Blume–Emery–Griffiths model on the triangular lattice, with J₁, J₂, K₁, h and D

The infinite triangular lattice consists of the integer points (x, y), with metric R² = x² + xy + y². Each site has a spin S = 0 or ±1, and H = Σ J SᵢSⱼ + Σ K Sᵢ²Sⱼ² + Σ D Sᵢ² − Σ h Sᵢ, counting each pair once, with couplings labelled by symmetry class.

class | R² | example | pairs per site
1 | 1 | (0,0) to (1,0) | 3
2 | 3 | (0,0) to (1,1) | 3

Bound the ground-state energy per site, E₀, for (J₁, J₂, K₁, h, D) = (3, −1, −2, 5, 7), (3, −1, 3, 6, 2), (−5, 3, 1, 6, 9), (3, 1, 3, 4, 3), (−12, 9, 8, 30, 33), (3, 1, −3, 10, 1) and (−3, 2, 2, 1, 3).

With spatial averages M = ⟨S⟩, Q = ⟨S²⟩, C = ⟨SᵢSⱼ⟩ and X = ⟨Sᵢ²Sⱼ²⟩, the energy per site is E = 3J₁C₁ + 3J₂C₂ + 3K₁X₁ − hM + DQ. An inequality that holds in every state of a small cluster can be averaged over all the cluster's symmetry images. That makes it a linear constraint on these moments in any configuration, periodic or not. Below, a, b, c, … are the values on a cluster's sites, in order, and brackets give the classes of their pairs. Each step adds a constraint that the last optimum violates, and minimizes E again. The steps were picked from a wider search, with the final certificate known.

For (3, −1, −2, 5, 7), E = −5M + 7Q + 9C₁ − 3C₂ − 6X₁. Term by term, E ≥ −23 at the moments (M, Q, C₁, C₂, X₁) = (1, 0, −1, 1, 1).
On the site a (0,0), the integer N = a has ⟨N⟩ = M and ⟨N²⟩ = Q, so N(N−1) ≥ 0 gives L₁ = −M + Q ≥ 0. It was −1 at the last optimum; now linear programming gives E ≥ −18 at (0, 0, −1, 1, 1).
On (0,0), (1,0) [in class 1], (a+b)(a+b−1) ≥ 0 gives L₂ = −M + Q + C₁ ≥ 0. It was −1; now E ≥ −13 at (−1, 0, −1, 1, 1).
On (0,0), (1,1) [in class 2], (a−b)(a−b−1) ≥ 0 gives L₃ = Q − C₂ ≥ 0. It was −1; now E ≥ −11 at (0, 1, −1, 1, 1).
On the equilateral triangle a (0,0), b (1,0), c (0,1) [all pairs in class 1], (a+b+c)(a+b+c−1) ≥ 0 gives L₄ = −M + Q + 2C₁ ≥ 0. It was −1; now E ≥ −7 at (1, 1, 0, 1, 1).
On the sites of L₂, −a − b + a² + b² + ab − a²b² ≥ 0 in all 3² states, so L₅ = −2M + 2Q + C₁ − X₁ ≥ 0. It was −1; now E ≥ −20/3 at (1/3, 1, −1/3, 1, 1).
The certificate is E + 20/3 = 2L₃ + (13/3)L₄ + (1/3)L₅ + (1 − C₂) + (17/3)(1 − X₁), in which no term is negative. From above, a search of periodic cells suggests S = −1 where x − y ≡ 0 mod 3; otherwise S = +1 (3-site √3×√3 cell). Per cell SᵢSⱼ sums to −3 over 9 and 9 over 9 pairs, which matches the optimum, so E₀ = −20/3.
Relative to the ordering energy (a uniformly random configuration’s energy minus this one’s), 2 + 20/3 = 26/3, the gap went 188%, 131%, 73%, 50%, 3.8%, 0, and dropping one constraint reopens it to 23% (L₃), 50% (L₄) or 3.8% (L₅). For general couplings the multipliers are D − h on L₃, (6J₁ − h)/3 on L₄, (2h − 3J₁)/3 on L₅, h − 3J₂ − D on (1 − C₂) and (3J₁ − 9K₁ − 2h)/3 on (1 − X₁). Varying h alone, the proof holds for 9/2 ≤ h ≤ 7.

For (3, −1, 3, 6, 2), E = −6M + 2Q + 9C₁ − 3C₂ + 9X₁. With L₁ to L₅, E ≥ −7 at (1, 1, 0, 1, 0).
On the sites of L₂, −a² − b² + a²b² ≥ −1 in all 3² states, so L₆ = 1 − 2Q + X₁ ≥ 0. It was −1; now E ≥ −7/2 at (1/2, 1/2, 0, 1/2, 0).
On the sites of L₄, (a+b+c−1)(a+b+c−2) ≥ 0 gives L₇ = 2 − 9M + 3Q + 6C₁ ≥ 0. It was −1; now E ≥ −13/4 at (1/3, 1/2, −1/12, 1/2, 0).
On the sites of L₂, ab + a²b² ≥ 0 in all 3² states, so L₈ = C₁ + X₁ ≥ 0. It was −1/12; now E ≥ −17/6 at (7/18, 1/2, 0, 1/2, 0).
On the sites of L₄, −a² − b² − c² + a²b² + a²c² + b²c² ≥ −1 in all 3³ states, so L₉ = 1 − 3Q + 3X₁ ≥ 0. It was −1/2; now E ≥ −7/3 at (1/3, 1/3, 0, 1/3, 0).
The certificate is E + 7/3 = (3/2)L₁ + 3L₃ + (9/2)L₄ + (7/3)L₉ + 2X₁. Take S = +1 where x − y ≡ 0 mod 3; otherwise S = 0 (3-site √3×√3 cell). Per cell SᵢSⱼ sums to 0 over 9 and 3 over 9 pairs, which matches the optimum, so E₀ = −7/3.
Relative to the ordering energy, 16/3 + 7/3 = 23/3, the gap went 61%, 15%, 12%, 6.5%, 0, and dropping one constraint reopens it to 26% (L₃) or 6.5% (L₉). Dropping just L₁ or L₄ costs nothing. The simpler choice of S = 0 everywhere has moments (0, 0, 0, 0, 0), so the certificate's nonzero term is L₉ = 1, and it lies (7/3)·1 = 7/3 above the lower bound.

For (−5, 3, 1, 6, 9), E = −6M + 9Q − 15C₁ + 9C₂ + 3X₁. With L₁ to L₉, E ≥ −24 at (0, 0, 1, −1, 0).
On the sites of L₃, (a+b)(a+b−1) ≥ 0 gives L₁₀ = −M + Q + C₂ ≥ 0. It was −1; now E ≥ −18 at (−1, 0, 1, −1, 0).
On the sites of L₃, (a+b)(a+b+1) ≥ 0 gives L₁₁ = M + Q + C₂ ≥ 0. It was −2; now E ≥ −15 at (0, 0, 1, 0, 0).
On the sites of L₂, −ab + a²b² ≥ 0 in all 3² states, so L₁₂ = −C₁ + X₁ ≥ 0. It was −1; now E ≥ −12 at (0, 0, 1, 0, 1).
On (0,0), (1,0), (1,1) [ab, bc in class 1; ac in 2], (a−b+c)(a−b+c−1) ≥ 0 gives L₁₃ = −M + 3Q − 4C₁ + 2C₂ ≥ 0. It was −4; now E ≥ −2 at (2/3, 2/3, 1/3, 0, 1/3).
On the centred triangle a (1,−1), b (−1,0), c (0,0), d (0,1) [ac, bc, cd in 1; ab, ad, bd in 2], N = a+b−c+d has ⟨N⟩ = 2M and ⟨N²⟩ = 4Q − 6C₁ + 6C₂, so (N−1)(N−2) ≥ 0 gives L₁₄ = 1 − 3M + 2Q − 3C₁ + 3C₂ ≥ 0. It was −2/3; now E ≥ −3/2 at (1/6, 1/2, 1/6, −1/3, 1/6).
On the sites of L₁₄, N = a+b−c+d has ⟨N⟩ = 2M and ⟨N²⟩ = 4Q − 6C₁ + 6C₂, so N(N−1) ≥ 0 gives L₁₅ = −M + 2Q − 3C₁ + 3C₂ ≥ 0. It was −2/3; now E ≥ −1 at (1/2, 1/2, 1/3, 1/6, 1/3).
The certificate is E + 1 = (1/2)L₁ + 3L₁₂ + (3/2)L₁₃ + L₁₄ + L₁₅. Take S = +1 where y ≡ 0, 1 mod 4; otherwise S = 0 (4-site cell). Per cell SᵢSⱼ sums to 4 over 12 and 2 over 12 pairs, which matches the optimum, so E₀ = −1.
Relative to the ordering energy, 22/3 + 1 = 25/3, the gap went 276%, 204%, 168%, 132%, 12%, 6.0%, 0, and dropping one constraint reopens it to 6.0% (L₁₂), 17% (L₁₃), 6.0% (L₁₄) or 6.0% (L₁₅). Dropping just L₁ costs nothing. As Q = 1/2 + L₁ − (1/2)L₁₄ + (1/2)L₁₅, any configuration within ε of E₀ has 1/2 − (1/2)ε ≤ Q ≤ 1/2 + 2ε.

For (3, 1, 3, 4, 3), E = −4M + 3Q + 9C₁ + 3C₂ + 9X₁. With L₁ to L₁₅, E ≥ −1/3 at (1/3, 1/3, 0, 0, 0).
On the rhombus a (0,0), b (1,0), c (0,1), d (1,1) [ab, ac, bc, bd, cd in 1; ad in 2], N = a+b+c+d has ⟨N⟩ = 4M and ⟨N²⟩ = 4Q + 10C₁ + 2C₂, so (N−1)(N−2) ≥ 0 gives L₁₆ = 1 − 6M + 2Q + 5C₁ + C₂ ≥ 0. It was −1/3; now E ≥ −4/15 at (4/15, 1/3, 0, −1/15, 0).
On (2,0), (0,1), (1,2) [all pairs in class 2], (a+b+c)(a+b+c−1) ≥ 0 gives L₁₇ = −M + Q + 2C₂ ≥ 0. It was −1/15; now E ≥ −1/4 at (1/4, 1/4, 0, 0, 0).
The certificate is E + 1/4 = (9/8)L₁ + (31/4)L₈ + (1/4)L₁₆ + (11/8)L₁₇ + (5/4)X₁. Take S = +1 at (0,0); otherwise S = 0, with periods (2,0), (0,2) (4-site 2×2 cell). Per cell SᵢSⱼ sums to 0 over 12 and 0 over 12 pairs, which matches the optimum, so E₀ = −1/4.
Relative to the ordering energy, 6 + 1/4 = 25/4, the gap went 1.3%, 0.27%, 0, and dropping one constraint reopens it to 16% (L₈), 1.3% (L₁₆) or 0.27% (L₁₇). Dropping just L₁ costs nothing. For general couplings the multipliers are (11D − 12J₂ − 3h)/8 on L₁, (12J₁ − 5h + 5D)/4 on L₈, (h − D)/4 on L₁₆, (12J₂ − h + D)/8 on L₁₇ and (12K₁ + 5h − 12J₁ − 5D)/4 on X₁. Varying D alone, the proof holds for 24/11 ≤ D ≤ 4. Above 4 the structure is beaten by S = 0 everywhere, with moments (0, 0, 0, 0, 0).

For (−12, 9, 8, 30, 33), E = −30M + 33Q − 36C₁ + 27C₂ + 24X₁. With L₁ to L₁₇, E ≥ −3/7 at (3/7, 3/7, 1/7, 0, 1/7).
On the sites of L₁₇, (a+b+c−1)(a+b+c−2) ≥ 0 gives L₁₈ = 2 − 9M + 3Q + 6C₂ ≥ 0. It was −4/7; now E ≥ −1/3 at (1/3, 1/3, 1/9, 0, 1/9).
The certificate is E + 1/3 = (35/2)L₁ + 24L₁₂ + 4L₁₅ + 7L₁₇ + (1/6)L₁₈. Take S = +1 where y ≡ 0 mod 3; otherwise S = 0 (3-site cell). Per cell SᵢSⱼ sums to 1 over 9 and 0 over 9 pairs, which matches the optimum, so E₀ = −1/3.
Relative to the ordering energy, 98/3 + 1/3 = 33, the gap went 0.29%, 0, and dropping one constraint reopens it to 11% (L₁₂), 2.0% (L₁₅) or 0.29% (L₁₈). Dropping just L₁ or L₁₇ costs nothing. As C₁ = 1/9 + (1/6)L₁ − (1/3)L₁₅ + (2/3)L₁₇ − (1/18)L₁₈, any configuration within ε of E₀ has 1/9 − (1/3)ε ≤ C₁ ≤ 1/9 + (2/21)ε.

For (3, 1, −3, 10, 1), E = −10M + Q + 9C₁ + 3C₂ − 9X₁. With L₁ to L₁₈, E ≥ −14 at (0, 1, −1/2, −1/2, 1).
On the rhombus a (0,0), b (1,0), c (0,1), d (1,1), add these lines, whose means follow the arrows:
  −2(a + b + c + d) → −8M
  2(a² + b² + c² + d²) → 8Q
  2(ab + ac + bc + bd + cd) → 10C₁
  2ad → 2C₂
  −(a²b² + a²c² + b²d² + c²d²) → −4X₁
Over 3⁴ states the least sum is 0, so L₁₉ = −4M + 4Q + 5C₁ + C₂ − 2X₁ ≥ 0. It was −1; now E ≥ −131/10 at (1/2, 1, 1/60, −1/12, 1).
On the sites of L₃, −a − b + ab ≥ −1 in all 3² states, so L₂₀ = 1 − 2M + C₂ ≥ 0. It was −1/12; now E ≥ −13 at (1/2, 1, 0, 0, 1).
The certificate is E + 13 = (1/5)L₁₆ + (8/5)L₁₉ + (6/5)L₂₀ + (29/5)(1 − Q) + (29/5)(1 − X₁). Take S = −1 at (0,0); otherwise S = +1, with periods (2,0), (0,2) (4-site 2×2 cell). Per cell SᵢSⱼ sums to 0 over 12 and 0 over 12 pairs, which matches the optimum, so E₀ = −13.
Relative to the ordering energy, −10/3 + 13 = 29/3, the gap went 10%, 1.0%, 0, and dropping one constraint reopens it to 10% (L₁₉) or 1.0% (L₂₀). Dropping just L₁₆ costs nothing. The simpler choice of S = −1 where y ≡ 0 mod 2; otherwise S = +1 (2-site cell) has moments (0, 1, −1/3, −1/3, 1), so the certificate's nonzero terms are L₁₆ = 1 and L₂₀ = 2/3, and it lies (1/5)·1 + (6/5)·(2/3) = 1 above the lower bound.

For (−3, 2, 2, 1, 3), E = −M + 3Q − 9C₁ + 6C₂ + 6X₁. With L₁ to L₂₀, E ≥ −3/8 at (−1/8, 3/8, 1/24, −1/4, 1/24).
On the sites of L₁₄, a² + b² + d² + 2ab − ac + 2ad − bc + 2bd − cd ≥ 0 in all 3⁴ states, so L₂₁ = Q − C₁ + 2C₂ ≥ 0. It was −1/6; now E ≥ −1/12 at (1/12, 5/12, 1/12, −1/6, 1/12).
On the centred hexagon a (1,0), b (2,0), c (0,1), d (1,1), e (2,1), f (0,2), g (1,2), add:
  −2d² → −2Q
  −(ad + bd + cd + de + df + dg) → −6C₁
  2(ae + af + bc + bg + cg + ef) → 12C₂
  a²b² + a²c² + a²d² + b²d² + b²e² + c²d² + c²f² + d²e² + d²f² + d²g² + e²g² + f²g² → 12X₁
Over 3⁷ states the least sum is −2, so L₂₂ = 1 − Q − 3C₁ + 6C₂ + 6X₁ ≥ 0. It was −1/6; now E ≥ −1/14 at (1/14, 5/14, 1/14, −1/7, 1/14).
The certificate is E + 1/14 = (39/7)L₁₂ + (4/7)L₁₅ + (3/7)L₁₇ + (3/2)L₂₁ + (1/14)L₂₂. Take S = 0 everywhere. Per cell SᵢSⱼ sums to 0 over 3 and 0 over 3 pairs, and the moments are (0, 0, 0, 0, 0), so −1/14 ≤ E₀ ≤ 0. The gap, (1/14)·1 = 1/14, comes from L₂₂ = 1. The search did not close it.
Relative to the ordering energy, 14/3, the gap went 8.0%, 1.8%, 1.5%, and dropping one constraint widens it to 35% (L₁₂), 6.3% (L₁₅), 2.7% (L₁₇), 4.6% (L₂₁) or 1.8% (L₂₂).

The searches whose results were kept took 0.5 s.